Using the spin of an open shell in a 2-RDM bound: 5 electrons in 5 orbitals of the radical [CH2]CCC

The radical C₄H₉ (SMILES [CH2]CCC, with its heavy atoms numbered from the left). Bond lengths in Å: C1–C2 1.47; C1–H5 1.07. We keep 5 electrons in 5 localized ROHF/cc-pVDZ orbitals of the doublet, and freeze the other 28. Filled in the mean field: 1 = σ(C1–C2), 2 = σ(C1–H5). Half filled: 3 = p(C1). Empty: 4 = σ*(C1–H5), 5 = σ*(C1–C2).

H = Σ h_pq E_pq + ½ Σ (pq|rs)(E_pq E_rs − δ_qr E_ps), where E_pq = a_p†a_q + b_p†b_q, and a and b annihilate up and down electrons. Our bounds are for this finite model, defined by these rounded integrals, with h_pq = h_qp, (pq|rs) = (qp|rs) = (rs|pq) and all others zero. Repulsion integrals under 3 were replaced by their mean field. All energies are in millihartree.
h11 = −2698, h22 = −2613, h33 = −2136, h44 = −1715, h55 = −1673, h12 = −147, h13 = −3, h14 = −29, h15 = −258, h23 = −4, h24 = −271, h25 = −44, h35 = 6, h45 = −31
(11|11) = 720, (11|22) = 398, (11|33) = 465, (11|44) = 412, (11|55) = 647, (22|22) = 704, (22|33) = 468, (22|44) = 643, (22|55) = 406, (33|33) = 525, (33|44) = 462, (33|55) = 457, (44|44) = 643, (44|55) = 418, (55|55) = 636
(12|12) = 13, (13|13) = 35, (14|14) = 19, (15|15) = 149, (23|23) = 42, (24|24) = 152, (25|25) = 20, (34|34) = 26, (35|35) = 26, (45|45) = 22
(11|12) = 12, (11|14) = −11, (11|15) = 4, (11|24) = 95, (11|25) = 33, (22|12) = 17, (22|14) = 29, (22|15) = 92, (22|24) = 6, (22|25) = −6, (22|35) = −3, (22|45) = 6, (33|12) = 14, (33|13) = 3, (33|15) = 96, (33|23) = 4, (33|24) = 100, (33|25) = 4, (33|45) = −11, (44|12) = 11, (44|14) = 21, (44|15) = 99, (44|25) = −8, (55|12) = 7, (55|14) = −11, (55|15) = −6, (55|24) = 99, (55|25) = 24, (55|45) = −5
(12|14) = 13, (12|15) = 12, (12|24) = 11, (12|25) = 13, (12|45) = 12, (13|23) = 20, (13|34) = 13, (13|35) = 27, (14|15) = 4, (14|24) = −7, (14|25) = 11, (14|45) = 17, (15|24) = 38, (15|25) = −7, (15|45) = −10, (23|34) = 27, (23|35) = 14, (24|25) = 7, (24|45) = −12, (25|45) = 16, (34|35) = 10

How cheaply can we narrow the window on the energy E of the lowest doublet, and how much comes from its spin alone? The variational 2-RDM (two-electron reduced density matrix) lower bound, or bootstrap, is a semidefinite program. Its unknowns are the one- and two-body moments (expectation values), and it minimizes ⟨H⟩ under conditions that the true state meets. The moments that it finds, the minimizer, need not be those of any state. They can be taken real, and averaged over spin rotations. For an open shell, averaging over rotations makes the program smaller but the bound weaker. We start with the sum rules ⟨N⟩ = 5, ⟨E_pq N⟩ = 5⟨E_pq⟩ and ⟨S²⟩ = ¾, and with ⟨O†O⟩ ≥ 0 for every O that removes two electrons (the P condition), adds two (Q) or moves one (G). Our plan from the start is to take the state with Sz = S in place of the average over rotations. In the first step we compare that with some cheap conditions, and then we set a target for the gap. At each later step we try further conditions, going on to larger ones, up to a limit, if none gains much. We shortlist them by their results, and from that list keep the cheapest that meets the target, or else the cheapest that gains at least two thirds as much as the best.

For orbital 1, say, α1 = a1†a1, β1 = b1†b1, α1′ = 1 − α1, n1 = E11, m1 = 2 − n1, q1 = n1 − 1, S1 is its spin, and z1, s1 and d1 project on zero, single and double occupation. A configuration lists the number of electrons in each orbital. The upper bound comes from a trial state, here the lowest doublet eigenvector, at −8009.000. Its main configurations, with their weights rounded down, are 22100 98.2%, 20120 0.72%, 02102 0.56%, 21110 0.19%, 12101 0.15%, 11111 0.08%. Numbers are computed in floating point unless they are called proved. Proved bounds are rounded outwards. Unproved energies and gains can be off by 1 in their last digit, as we round them so that they add up. Working uses the printed numbers, an expectation value given without working uses the unrounded moments, and a 0 may be a small number rounded.

Step 1. P, Q and G give −8013.881, which leaves a gap of 4.881. We show a few of the moments, rounded, in units of 10⁻⁴. We mostly pick ones that differ a lot from the trial state's, or that a test below depends on.
moment | meaning | trial state | minimizer
d5 | σ*(C1–C2) doubly occupied | 58 | 81
m1m2 | holes in σ(C1–C2) times holes in σ(C1–H5) | 13 | 85
m2n4 | holes in σ(C1–H5) times electrons in σ*(C1–H5) | 322 | 393
n4n5 | electrons in σ*(C1–H5) times electrons in σ*(C1–C2) | 11 | 78
S1·S3 | spin correlation of σ(C1–C2) and p(C1) | −8 | 0
S2·S3 | spin correlation of σ(C1–H5) and p(C1) | −11 | 5
E42² | a pair from σ(C1–H5) to σ*(C1–H5) | −1696 | −1845
Against the trial state, the minimizer changes the terms of H that move no electrons by +4.02. Among the others, it saves most on moving a pair from σ(C1–H5) to σ*(C1–H5) (−2.26), then a pair from σ(C1–C2) to σ*(C1–C2) (−2.16), then an electron from σ(C1–C2) to σ*(C1–C2) (−1.34).

In this step we search separately for inequalities that involve the total spin, and reserve up to two numbered tests for them, even if other kinds of test promise more. To find the other numbered tests, we scan thousands of simple inequalities and equations at the minimizer, and pick a few that it breaks, favouring short ones with a large estimated gain.

(1) Let T = S1 + S2, the spin of σ(C1–C2) and σ(C1–H5), and R = S − T. They must couple to spin ½, so T·S = ½(S² + T² − R²) is 0 if T² = 0, and otherwise has these ranges: T² = ¾, −¼ to ¾; T² = 2, −½ to 1. So T² − T·S ≥ 0.
⟨T·R⟩ = ⟨S1·S3 + S1·S4 + S1·S5 + S2·S3 + S2·S4 + S2·S5⟩ = 0 + 1 + (−1) + 5 + 0 + 1 = 6
With T·S = T² + T·R, ⟨T² − T·S⟩ = ⟨−T·R⟩ = −6, which is impossible. The trial state gives 14.

Erdahl's T1 condition is ⟨O†O + OO†⟩ ≥ 0 for any sum O of products of three annihilators. The three-body terms cancel.
(2) This tests the amplitude for moving an electron from σ(C1–H5) to σ*(C1–H5) with the T1 operators u = a2b3a4, v = a2b2a3 and w = a3a4b4, writing (u,v) for ⟨u†v + vu†⟩.
(u,u) = ⟨α2β3α4 + α2′β3′α4′⟩ = ⟨¼ m2 + ¼ n4 − ¼ m2q3 − ¼ m2n4 + ¼ q3n4 − ⅓ S2·S3 + ⅓ S2·S4 − ⅓ S3·S4⟩ = ¼(200) + ¼(199) − ¼(5) − ¼(393) + ¼(0) − ⅓(5) + ⅓(0) − ⅓(1) = −1.75, which is already impossible
(v,v) = ⟨α2β2α3 + α2′β2′α3′⟩ = ⟨½ − ½ m2 + ½ q3 + z2 − ½ m2q3⟩ = 5000 − ½(200) + ½(0) + 97 − ½(5) = 4994.5
(w,w) = ⟨α3α4β4 + α3′α4′β4′⟩ = ⟨½ − ½ q3 − ½ n4 + d4 + ½ q3n4⟩ = 5000 − ½(0) − ½(199) + 98 + ½(0) = 4998.5
(u,v) = ⟨a4†b3†b2a3⟩ = ⟨⅙ E42 + ⅙ E42q3 + ⅓ E32E43⟩ = ⅙(7) + ⅙(1) + ⅓(−796) = −264
(u,w) = ⟨−a3†b4†b3a2⟩ = ⟨−⅙ E42 − ⅙ E42q3 − ⅓ E32E43⟩ = −⅙(7) − ⅙(1) − ⅓(−796) = 264
(v,w) = ⟨a4†b4†b2a2⟩ = ⟨½ E42²⟩ = ½(−1845) = −922.5
For O = 20u + v − w, (O,O) = 400(−1.75) + 4994.5 + 4998.5 + 40(−264) − 40(264) − 2(−922.5) = −9982, which is impossible. The trial state gives 2383.

(3) An odd number of electrons in σ(C1–H5), p(C1) and σ*(C1–H5) leaves a net spin. With Y = m2 − q3 − n4 and T = S2 − S3 − S4 − 2 S5, Y + 2Tz is odd, so its square is at least 1, and averaging over rotations gives 3Y² + 4T² ≥ 3.
⟨Y²⟩ = ⟨1 + m2 + n4 + 2 z2 − s3 + 2 d4 − 2 m2q3 − 2 m2n4 + 2 q3n4⟩ = 10000 + 200 + 199 + 2(97) − 9990 + 2(98) − 2(5) − 2(393) + 2(0) = 3
⟨T²⟩ = ⟨¾ s2 + ¾ s3 + ¾ s4 + 3 s5 − 2 S2·S3 − 2 S2·S4 − 4 S2·S5 + 2 S3·S4 + 4 S3·S5 + 4 S4·S5⟩ = ¾(5) + ¾(9990) + ¾(3) + 3(2) − 2(5) − 2(0) − 4(1) + 2(1) + 4(−9) + 4(0) = 7456.5
⟨3Y² + 4T² − 3⟩ = 3(3) + 4(7456.5) − 30000 = −165, which is impossible. The trial state gives 276. Mixing in 165/441 ≈ 37% of the trial state would repair it, so alone it can close at most that much of the gap.

T2 is like T1, but for products of a creator followed by two annihilators. Braces limit O to some orbitals. Three sets in braces give the orbitals for each of O's three factors. We can ask that a few orbitals have a positive reduced density matrix, with only the electron numbers and spins that the other orbitals can complete. Its higher moments are new unknowns, shared with any other condition on those orbitals.
A condition's cost is its number of Lagrange multipliers: one for an equation or inequality, and r(r + 1)/2 for each spin block with r rows, which makes 1000 for P, Q and G. Its least eigenvalue is that of its matrix at the current minimizer, in the moments' units, with a row for each distinct product of operators. Its gain is the rise in the bound when we add it and solve again. A density matrix has a row for each allowed state. Higher moments are chosen to make the least eigenvalue as large as possible, even where kept conditions share them.
Instead of averaging over rotations, we can take the member |ψ⟩ of the multiplet with Sz = S. Its up and down moments are then separate unknowns, the sum rules say that N↑ − 3, N↓ − 2 and S₊ = Σ a_p†b_p annihilate it, and each block has one change in Sz instead of one spin.
To search for good orbitals for a type of condition, we estimate the gains of many choices, solve with up to three of the most promising, and list the best. Other candidates may just take the orbitals of a numbered test. In all we solve with 14 conditions, and list 10.
condition | cost | least eigenvalue | gain
(3) alone | 1 | – | 0.064
(1) for every choice of orbitals | 10 | – | 0.066
T1 on {3}{2,4}{2,4} | 11 | −39 | 0.896
T1 on {2,3,4} | 37 | −39 | 0.913
(3) for every choice of orbitals | 60 | – | 0.065
density matrix of {2,3,4} | 103 | −3.9 | 0.932
T1 on {3,5}{2,3,4}{2,3,4} | 130 | −53 | 1.770
density matrices of {1,3,5}, {2,3,4} and {3,4,5} | 309 | −3.9 | 1.627
T2 on {1,2,4,5}†{1,2}{4,5} | 664 | −26 | 1.915
P, Q and G for Sz = S | 2795 | – | 3.956
Taking Sz = S gains most in this table, but we put a low cap on the others' cost. Adding all of T1 instead would gain 4.497 at a cost of 875. As planned, we take Sz = S from now on, and the gap falls to 0.925. We set a target of 0.1.

Step 2. The unit is now 10⁻⁵.
moment | meaning | trial state | minimizer
m2n4 | holes in σ(C1–H5) times electrons in σ*(C1–H5) | 3222 | 3359
n4n5 | electrons in σ*(C1–H5) times electrons in σ*(C1–C2) | 113 | 369
α2 − β2 | spin density of σ(C1–H5) | 147 | 162
α3 − β3 | spin density of p(C1) | 99482 | 99450
E51² | a pair from σ(C1–C2) to σ*(C1–C2) | −15007 | −15354

The negative eigenvalues of the whole T1 matrix, over spin orbitals, add up to −1407 in those units, with most weight on products of the orbitals 145 (12%), 245 (10%), 125 (9%) and 124 (9%). Those of T2 add up to −6573, led by 5†15 (4%), 4†15 (4%), 2†15 (4%) and 5†24 (4%).

(4) This tests the amplitude for moving a pair from σ*(C1–H5) to σ*(C1–C2) with the T1 operators u = a2a4b4, v = a1b4a5 and w = a2a5b5.
(u,u) = ⟨α2α4β4 + α2′α4′β4′⟩ = ⟨α2′ − α2′α4 − α2′β4 + α4β4⟩ = 844 − 841 − 768 + 776 = 11
(v,v) = ⟨α1β4α5 + α1′β4′α5′⟩ = ⟨α1′ − α1′β4 − α1′α5 + β4α5⟩ = 671 − 61 − 667 + 83 = 26
(w,w) = ⟨α2α5β5 + α2′α5′β5′⟩ = ⟨α2′ − α2′α5 − α2′β5 + α5β5⟩ = 844 − 81 − 67 + 620 = 1316
(u,v) = ⟨−a1†a5†a4a2⟩ = 2
(u,w) = ⟨a5†b5†b4a4⟩ = 188
(v,w) = ⟨−a2†b5†b4a1⟩ = 177
For O = 4u + 3v − w, (O,O) = 16(11) + 9(26) + 1316 + 24(2) − 8(188) − 6(177) = −792, which is impossible. The trial state gives 287. So alone it can close at most 792/1079 ≈ 73% of the gap.

(5) In a doublet, the spins of σ*(C1–H5) and σ*(C1–C2) are correlated equally along every axis, since S4·S5 − 3 S4z S5z has spin 2, which can't couple ½ to ½.
⟨S4·S5 − 3 S4z S5z⟩ = ⟨−½ α4α5 + ½ β4α5 + ½ α4β5 − a4†b5†b4a5 − ½ β4β5⟩ = −½(144) + ½(83) + ½(91) − 30 − ½(51) = −40.5, which is impossible.

T2′ extends T2 by letting each of its two squares add its own single annihilators, on any of the same orbitals, to O. Spin-resolved P, Q and G count only the part of O|ψ⟩ whose spin equals its Sz = M ≥ 0. With O′ = [S₊, O] and O″ = [S₊, O′], its squared norm is ⟨O†O⟩ − ⟨O′†O′⟩/(2M + 2) + ⟨O″†O″⟩/(2(2M + 2)(2M + 3)). The quadrupole sum rules say that all two-body operators of spin 2 have zero expectation in a doublet.
We solve with 16 conditions, and list 11.
condition | cost | least eigenvalue | gain
(4) alone | 1 | – | 0.034
T2 on {1,2,4,5}†{3}{3} | 20 | −26 | 0.033
quadrupole sum rules | 55 | – | 0.060
T1 on {1,2,5} | 92 | −34 | 0.102
T2 on {1,2} | 116 | −5.1 | 0.001
T1 on {1,2}{4,5}{4,5} | 116 | −78 | 0.351
(4) for every choice of orbitals | 120 | – | 0.097
spin-resolved Q | 380 | −16 | 0.020
spin-resolved P | 380 | −21 | 0.018
T2′ on {1,2}†{4}{1,2,4} | 440 | −63 | 0.051
spin-resolved G | 1600 | −91 | 0.208
We keep T1 on {1,2}{4,5}{4,5}, and the gap falls to 0.574.

Step 3. The unit is now 10⁻⁴.
moment | meaning | trial state | minimizer
n4n5 | electrons in σ*(C1–H5) times electrons in σ*(C1–C2) | 11 | 46
q3n4 | excess electrons in p(C1) times electrons in σ*(C1–H5) | 0 | −13
α2 − β2 | spin density of σ(C1–H5) | 15 | 19
α3 − β3 | spin density of p(C1) | 9948 | 9940
E41E52 | electrons from σ(C1–C2) to σ*(C1–H5) and from σ(C1–H5) to σ*(C1–C2) | 11 | −35

The negative eigenvalues of T1 add up to −150, led by 125 (17%), 124 (14%), 345 (12%) and 334 (9%). Those of T2 add up to −649, led by 3†12 (6%), 4†15 (5%), 1†34 (5%) and 5†15 (4%).

(6) X = α3 + β3 + β4 − 1 takes integer values, so X(X − 1) ≥ 0.
⟨½X(X − 1)⟩ = ⟨1 − α3 − β3 − β4 + α3β3 + α3β4 + β3β4⟩ = 10000 − 9972 − 33 − 84 + 5 + 75 + 3 = −6, which is impossible. The trial state gives 0.

We solve with 16 conditions, and list 11.
condition | cost | least eigenvalue | gain
(6) alone | 1 | – | 0.048
T2 on {1,2}†{3}{3} | 6 | −8.0 | 0.067
density matrix of {3,4} | 26 | – | 0.062
quadrupole sum rules | 55 | – | 0.049
T1 on {3,4,5} | 92 | −10 | 0.105
T2 on {2,3} | 116 | −6.1 | 0.035
density matrix of {1,4,5} | 205 | – | 0.228
spin-resolved P | 380 | −2.2 | 0.047
spin-resolved Q | 380 | −2.2 | 0.019
T1 on {1,2,4}{1,2,4}{2,4,5} | 482 | −8.6 | 0.464
spin-resolved G | 1600 | −9.6 | 0.162
The last addition has raised the gain of spin-resolved P from 0.018 to 0.047. We keep T1 on {1,2,4}{1,2,4}{2,4,5}, and the gap falls to 0.110.

Step 4. The unit is now 10⁻⁵.
moment | meaning | trial state | minimizer
s3 | p(C1) singly occupied | 100000 | 99982
m1m2 | holes in σ(C1–C2) times holes in σ(C1–H5) | 128 | 187
α3 − β3 | spin density of p(C1) | 99482 | 99457
α5 − β5 | spin density of σ*(C1–C2) | 109 | 118
E51² | a pair from σ(C1–C2) to σ*(C1–C2) | −15007 | −15084
Against the trial state, the minimizer changes the terms of H that move no electrons by +0.326. Among the others, it saves most on moving a pair from σ(C1–C2) to σ*(C1–C2) (−0.115), then two electrons from σ(C1–C2) and σ(C1–H5) to σ*(C1–H5) and σ*(C1–C2) (−0.105), then a pair from σ(C1–H5) to σ*(C1–H5) (−0.068).

The negative eigenvalues of T1 add up to −332, led by 145 (13%), 123 (10%), 345 (8%) and 124 (8%). Those of T2 add up to −1297, led by 4†24 (5%), 2†15 (4%), 1†15 (4%) and 5†23 (4%).

(7) In a doublet, the spins of σ(C1–C2) and σ(C1–H5) are correlated equally along every axis, since S1·S2 − 3 S1z S2z has spin 2, which can't couple ½ to ½.
⟨S1·S2 − 3 S1z S2z⟩ = ⟨−½ α1′α2′ + ½ β1′α2′ + ½ α1′β2′ − a1†b2†b1a2 − ½ β1′β2′⟩ = −½(12) + ½(63) + ½(68) − 41 − ½(44) = −3.5, which is impossible.

We solve with 12 conditions, and list 9.
condition | cost | least eigenvalue | gain
quadrupole sum rules | 55 | – | 0.029
T1 on {1,2,5} | 92 | −4.8 | 0.005
density matrix of {1,4,5} | 205 | – | 0.033
density matrix of {1,2,5} | 205 | – | 0.039
spin-resolved Q | 380 | −4.6 | 0.006
spin-resolved P | 380 | −3.4 | 0.001
T2′ on {2,3,4}†{3}{3,5} | 432 | −8.3 | 0.002
T1 on {3,4}{2,3,4}{2,3,5} | 440 | −13 | 0.008
spin-resolved G | 1600 | −20 | 0.013
The last addition has cut the gain of spin-resolved P from 0.047 to 0.001. We keep the quadrupole sum rules, and the gap falls to 0.081.

That meets the target. All three spin-resolved conditions and the quadrupole sum rules, in place of our additions, would leave 0.651. Leaving out each addition in turn would lose 0.022, 0.444 and 0.029. For comparison, P, Q and G for Sz = S would leave 0.024 with all of T1 at a cost of 2660, or 0.000 with all of T2′ at a cost of 36960.

For the conditions that we kept, the Lagrange multipliers write H as a constant plus terms with nonnegative expectation values (a sum-of-squares certificate, too long to print). Rounding them and the trial state, checking in exact arithmetic and rounding the result outwards proves −8009.081 ≤ E ≤ −8008.999.
Evaluating the certificate in the trial state shows where the remaining gap is, rounded so as to add up: 0.007 in P, 0.012 in Q, 0.046 in G, 0.005 in T1 on {1,2}{4,5}{4,5} and 0.011 in T1 on {1,2,4}{1,2,4}{2,4,5}. The other condition has under 0.001.